Stability against breakup of charges (−1, −1, +4, −1, −1) of masses (10, 10, 2, 1, 1) in a plane

Five point charges move in a continuous plane, with H = Σ pᵢ²/2mᵢ + Σᵢ<ⱼ qᵢqⱼ/rᵢⱼ and ħ = 1. Particles 1 to 5 have charges −1, −1, +4, −1, −1 and masses 10, 10, 2, 1, 1. E is the bottom of the spectrum, at zero total momentum, with identical particles symmetric in space. Labels such as 13 name groups of particles. Is there a bound state, and by how much?

All bounds are rounded outwards (lower ones down, upper ones up). Percentages come from the printed numbers and, except the first trial function's, are rounded down.

By the HVZ theorem the continuum starts at the lowest breakup into two fragments. A trial energy proves binding only against lower bounds on those. A fragment with no attraction counts as 0, and a pair with attraction −g/r and ν = 1/mᵢ + 1/mⱼ has −2g²/ν. Triples are bounded below by a verified local energy (Barta) or by their pairs, and quadruples by a splitting into triples. Upper bounds come from Gaussians or from their own breakups. Rounded outwards:
13, 23: g = 4, ν = 0.6, energy [−53.334, −53.333]
34, 35: g = 4, ν = 1.5, energy [−21.334, −21.333]
123: [−105.602, −105.217], at least 97% below its pair 13
134, 135, 234, 235: [−68.997, −68.736], at least 28% below its pair 13
345: [−37.237, −37.153], at least 74% below its pair 34
1234, 1235: [−115.449, −113.158]
1345, 2345: [−79.951, −78.666]

The breakups, up to symmetry, are:
fragments | their charges | energy
1234 + 5 | +1, −1 | [−115.449, −113.158]
123 + 45 | +2, −2 | [−105.602, −105.217]
1345 + 2 | +1, −1 | [−79.951, −78.666]
134 + 25 | +2, −2 | [−68.997, −68.736]
145 + 23 | −3, +3 | [−53.334, −53.333]
345 + 12 | +2, −2 | [−37.237, −37.153]
124 + 35 | −3, +3 | [−21.334, −21.333]
1245 + 3 | −4, +4 | 0
The lowest is 1234 + 5. If the lowest breakup has oppositely charged fragments, their 1/r tail binds them. Here every breakup is of that type. So the system is bound whatever a trial function gives.

A first trial function is exp(−Σ aᵢⱼrᵢⱼ²), with a₁₃ = a₂₃ = 58, a₃₄ = a₃₅ = 2.1 and the rest zero. Its kinetic energy is Σaν ≈ (2 × 58 × 0.6 + 2 × 2.1 × 1.5) ≈ 75.9. Each ⟨1/r⟩ is √(2π/Ω), where Ω is the pair's resistance in a network of conductances aᵢⱼ: Ω₁₂ = 0.03448, Ω₁₃ = Ω₂₃ = 0.01724, Ω₁₄ = Ω₁₅ = Ω₂₄ = Ω₂₅ = 0.4934, Ω₃₄ = Ω₃₅ = 0.4762, Ω₄₅ = 0.9524. The potential energy is 13.50 − 8 × 19.09 + 4 × 3.569 − 8 × 3.632 + 2.569 ≈ −151.4. The total, about −75.5, is 35% short of −115.449.

Sums of such Gaussians, symmetrized and with every aᵢⱼ locally optimized as a random search adds terms, under a growing cap on their widths, give in ball arithmetic the upper bounds U. Margins are relative, and rounded down.
Gaussians | U | margin below −115.449 | below −113.158 (no proof) | seconds
1 | −97.9 | −15.3% | −13.5% | 0.02
4 | −114.4 | −0.909% | 1.09% | 0.08
12 | −116.4 | 0.823% | 2.86% | 0.5
35 | −117.006 | 1.34% | 3.40% | 1.4
100 | −117.089 | 1.42% | 3.47% | 4.9
300 | −117.099 | 1.42% | 3.48% | 30

U first passes −115.449 with 12 Gaussians. The system is bound, by at least 1.65. A separate splitting of H into triples gives E ≥ −122.09, so the binding energy is at most 8.94.

In the last trial state (⟨1/r⟩ is rounded so as to raise the energy, and ⟨r⟩ is uncertified):
pairs | qᵢqⱼ | ⟨1/r⟩ | ⟨r⟩ | ⟨r⟩ of the pair alone
12 | +1 | 21.263 | 0.0743 | –
13, 23 | −4 | 28.773 | 0.0669 | 0.0750
14, 15, 24, 25 | +1 | 6.0416 | 0.322 | –
34, 35 | −4 | 6.6119 | 0.321 | 0.188
45 | +1 | 3.4533 | 0.486 | –